Stark shift of 2-chloropropionitrile at 20 kV/cm

Treat 2-chloropropionitrile (SMILES CC(Cl)C#N) as a rigid rotor with principal axes a, b and c, ignoring nuclear spin and any torsion or inversion (whose tunnelling can average away a component of a real dipole). Its calculated dipole (B3LYP/def2-SVPD) is 1.86 D along the a axis, 2.96 D along the b axis and 1.11 D along the c axis. With no angular momentum about the field, a state is a function of the field's direction n = (x, y, z) in the frame (a, b, c). In GHz, with its rounded rotational constants, a coupling of 0.5034 per D·kV/cm and L = −i n×∇ on the unit sphere,

H = 5.86 L_x² + 3.01 L_y² + 2.12 L_z² − 18.7x − 29.8y − 11.2z.

Bound its lowest eigenvalue E, and how well 20 kV/cm orients the dipole. All claims are about this model, not about experiment.

Bounds, including derived ones and any figure marked "at least", are rounded outwards (lower ones down, upper ones up), and the field term's minimum is rounded down. Gaps and percentages come from the printed bounds.

The field term alone gives E ≥ −36.9212. To use the kinetic energy, take Barta's bound E ≥ min Hψ/ψ with ψ = exp(k·n). The linear part of this local energy is (5.13k_x − 18.7)x + (7.98k_y − 29.8)y + (8.87k_z − 11.2)z, and the rest is −5.86(n×k)_x² − 3.01(n×k)_y² − 2.12(n×k)_z². Cancelling the linear part, with k ≈ (3.65, 3.73, 1.26), proves E ≥ −131, worse than before. The better choice k = (1, 1.35, 0.49) has

Hψ/ψ ≈ −13.57x − 19.027y − 6.854z − 4.586x² + 5.724xy + 2.95xz − 3.527y² + 7.753yz − 13.69z².

Add 15.05(x² + y² + z² − 1), which is zero, and complete the squares:

10.46(x + 0.2735y + 0.141z − 0.6484)² + 10.74(y + 0.3234z − 0.713)² + 0.02923(z + 0.1962)² − 24.911.

Done in exact fractions, this gives E ≥ −24.92.

From above, k = (1.3, 1.74, 0.6) has |⟨n⟩| = coth 2|k| − 1/(2|k|) = 0.778352, with |k| = 2.25335, and energy (0.778352/2.25335)(2.565·1.3² + 3.99·1.74² + 4.435·0.6² − 18.7·1.3 − 29.8·1.74 − 11.2·0.6). Hence E ≤ −22.40.

For a convergent ladder, keep the spherical harmonics up to J, and within the rest replace the field term by its minimum, about −36.9212. That lowers H and leaves only shell J + 1 coupled; higher shells lie above 2.12(J + 2)(J + 3) − 36.9212. At J = 0 the coupled levels solve E = −18.7²/[3(−31.79 − E)] − 29.8²/[3(−28.94 − E)] − 11.2²/[3(−28.05 − E)], and the bound is the least of all these.

J | lower | Ritz (upper) | gap/|E| | time
0 | −41 | 0 | 182% | 4 ms
1 | −32 | −17 | 66% | 7 ms
2 | −23.9 | −21.9 | 8.9% | 5 ms
3 | −22.620 | −22.519 | 0.45% | 6 ms
4 | −22.5721 | −22.5685 | 0.016% | 9 ms
5 | −22.570793 | −22.570715 | 0.00035% | 8 ms
6 | −22.570772 | −22.570769 | 1.3×10⁻⁵% | 10 ms

So the exponentials miss E by 10% from below and 0.76% from above, and the ladder passes them at J = 2 and J = 3. Second-order perturbation theory, −(18.7²/5.13 + 29.8²/7.98 + 11.2²/8.87)/3 = −64.5, is too low by at least 41. Harmonic libration about the field, with quanta 12.81 and 19.42, gives half their sum less 36.9212, or −20.81, too high by at least 1.7. Taken alone, the dipole along a gives [−10.249, −10.248], the dipole along b gives [−16.602, −16.601] and the dipole along c gives [−3.6771, −3.6770]; their sum is too low by at least 7.9.

E is concave in the field, and its slope against the relative field is −√(18.7² + 29.8² + 11.2²)⟨cos⟩, for the angle between dipole and field. At 19.8 and 20.2 kV/cm it is at least −22.28296 and −22.85901, against at most −22.57076 midway. So (−22.28296 + 22.57076)/0.01 ≤ √(18.7² + 29.8² + 11.2²)⟨cos⟩ ≤ (−22.57076 + 22.85901)/0.01, and for 2-chloropropionitrile ⟨cos⟩ lies in [0.7794, 0.7808]. The last Ritz state has ⟨n⟩ = (0.448, 0.605, 0.214), uncertified, for a dipole along (0.506, 0.807, 0.303). The next eigenvalue of this H, 5.13 above E without a field, lies in [−9.294866, −9.294837] by the last row's matrices, which is 13.2759 to 13.2760 above it.

Gaps and ratios use the printed bounds unless stated. Intermediate decimals and uncertified values are each rounded from full precision, but the libration estimate uses the printed ones. The comparisons with E use the table's best bounds, which are tighter than the worked exponentials'.